Glauber dynamics of a lattice gas on the stack of kagome layers

Every site of the stack of kagome layers (each site has 4 in-plane bonds and 2 interlayer bonds) has a particle (●) or none (○). A configuration's weight has a factor 0 per in-plane bond with both ends occupied, 1/2 per interlayer bond with both ends occupied and 1/5 per particle. At rate 1 each site is redrawn given the rest. Bound the generator's least nonzero decay rate Δ, for all large periodic systems whose sides are multiples of 6 cells.

All bounds and ranges are rounded outwards (lower limits down, upper ones up). The percentage width comes from the printed bounds.

Dobrushin's bound. A one-site difference between two coupled copies heals at rate 1. It spreads to a neighbour no faster than its influence, the total variation by which it changes that neighbour's law. So Δ ≥ 1 − Σ influence. Throughout, outside neighbours are treated as independent, even if shared or adjacent, which only adds cases. A site's law, as one neighbour (the partner) changes, with one row for each value of its odds:
other neighbours | odds ●:○ without the partner | P(●) if the partner is ●, ○ | influence
in-plane bond:
in-plane ●●●, interlayer ●● | 0:1 | 0, 0 | 0
in-plane ○○○, interlayer ●● | 1:20 | 0, 1/21 | 1/21
in-plane ○○○, interlayer ●○ | 1:10 | 0, 1/11 | 1/11
in-plane ○○○, interlayer ○○ | 1:5 | 0, 1/6 | 1/6
interlayer bond:
in-plane ●●●●, interlayer ● | 0:1 | 0, 0 | 0
in-plane ○○○○, interlayer ● | 1:10 | 1/21, 1/11 | 10/231
in-plane ○○○○, interlayer ○ | 1:5 | 1/11, 1/6 | 5/66
Here 1 − (4·1/6 + 2·5/66) gives Δ ≥ 2/11.

Pairs. Minus the generator is a sum H of projectors hₓ = 1 − (conditional average over site x), which commute unless adjacent, so H² ≥ H + Σ{h,h′} over bonds. Also {h,h′} ≥ −c(h + h′), with c the two sites' maximal correlation given the rest. The largest distinct values:
bond | their odds without each other | joint weights | c²
in-plane | 1:5, 1:5 | [[0,1], [1,5]] | 1²/(1·6·1·6) = 1/36
interlayer | 1:5, 1:5 | [[1,10], [10,50]] | 50²/(11·60·11·60) = 25/4356
So the largest c on each bond equals the largest influence, and this gains nothing on Dobrushin.

The coefficient of h may depend on the other sites, which h leaves alone. An exact check shows {h,h′} + ah + a′h′ ≥ 0 with these a, listed by the site's odds without its partner, for partner ●, ○ (a dash where h vanishes):
interlayer bond: 1:10 → 0.283, 0.031; 1:5 → 0.362, 0.045
in-plane bond: 1:20 → –, 0.048; 1:10 → –, 0.091; 1:5 → –, 0.167
Over its bonds, a site's a add up to 2·0.283 + 4·0.048 = 0.758 amid in-plane ○○○○, interlayer ●●; 0.031 + 0.362 + 4·0.091 = 0.757 amid in-plane ○○○○, interlayer ●○; 2·0.045 + 4·0.167 = 0.758 amid in-plane ○○○○, interlayer ○○. The largest possible sum is 0.758, so Δ ≥ 0.242.

Clusters. A semidefinite program shares the products in H² among the bonds and the connected sets of k sites, so that each set's Σb{h,h′} + Σah is ≥ 0 for every boundary. Then Δ ≥ 1 − Σa, summed over the sets that contain a site.
k | shapes | boundary cases | Δ ≥ (each a constant) | Δ ≥ (each a depends on the neighbours) | unknowns in the latter | seconds
2 | 2 | 14 | 0.181 | 0.244 | 7 | 0.02
3 | 4 | 118 | 0.520 | 0.551 | 42 | 0.1
4 | 11 | 914 | 0.535 | 0.561 | 157 | 2
Without the positive products of non-neighbours, k = 4 gives 0.551.

Upper bound. Δ ≤ ⟨H²⟩/⟨H⟩ for any test function. Take Σεₓuₓ, with u = 1, 0 on ●, ○ and ε having phases in multiples of π/3 whose differences have mean cosine −1/2 on in-plane bonds and −1 on interlayer bonds (averaging over the pattern's symmetric images gives every such bond that mean). With dₓ = hₓuₓ, the ratio is 1 + 2Σ_bonds Re(ε*ε′)⟨dd′⟩/Σ_sites |ε|²⟨d²⟩. Each average lies between its extremes over all boundary conditions of a surrounding patch:
patch | ⟨d²⟩ | ⟨dd′⟩ in-plane | ⟨dd′⟩ interlayer | Δ ≤
12 sites (0.03 s) | 0.066 to 0.139 | 0.0074 to 0.0199 | 0.0027 to 0.00987 | 0.855
14 sites (0.05 s) | 0.066 to 0.137 | 0.0074 to 0.0199 | 0.0027 to 0.00987 | 0.853
20 sites (2 s) | 0.066 to 0.111 | 0.0074 to 0.0187 | 0.0027 to 0.00951 | 0.819
Per cell, the last is 1 + (−6·0.0074 − 6·0.0027)/(3·0.111). So 0.561 ≤ Δ ≤ 0.819, a width of 32% of the upper bound.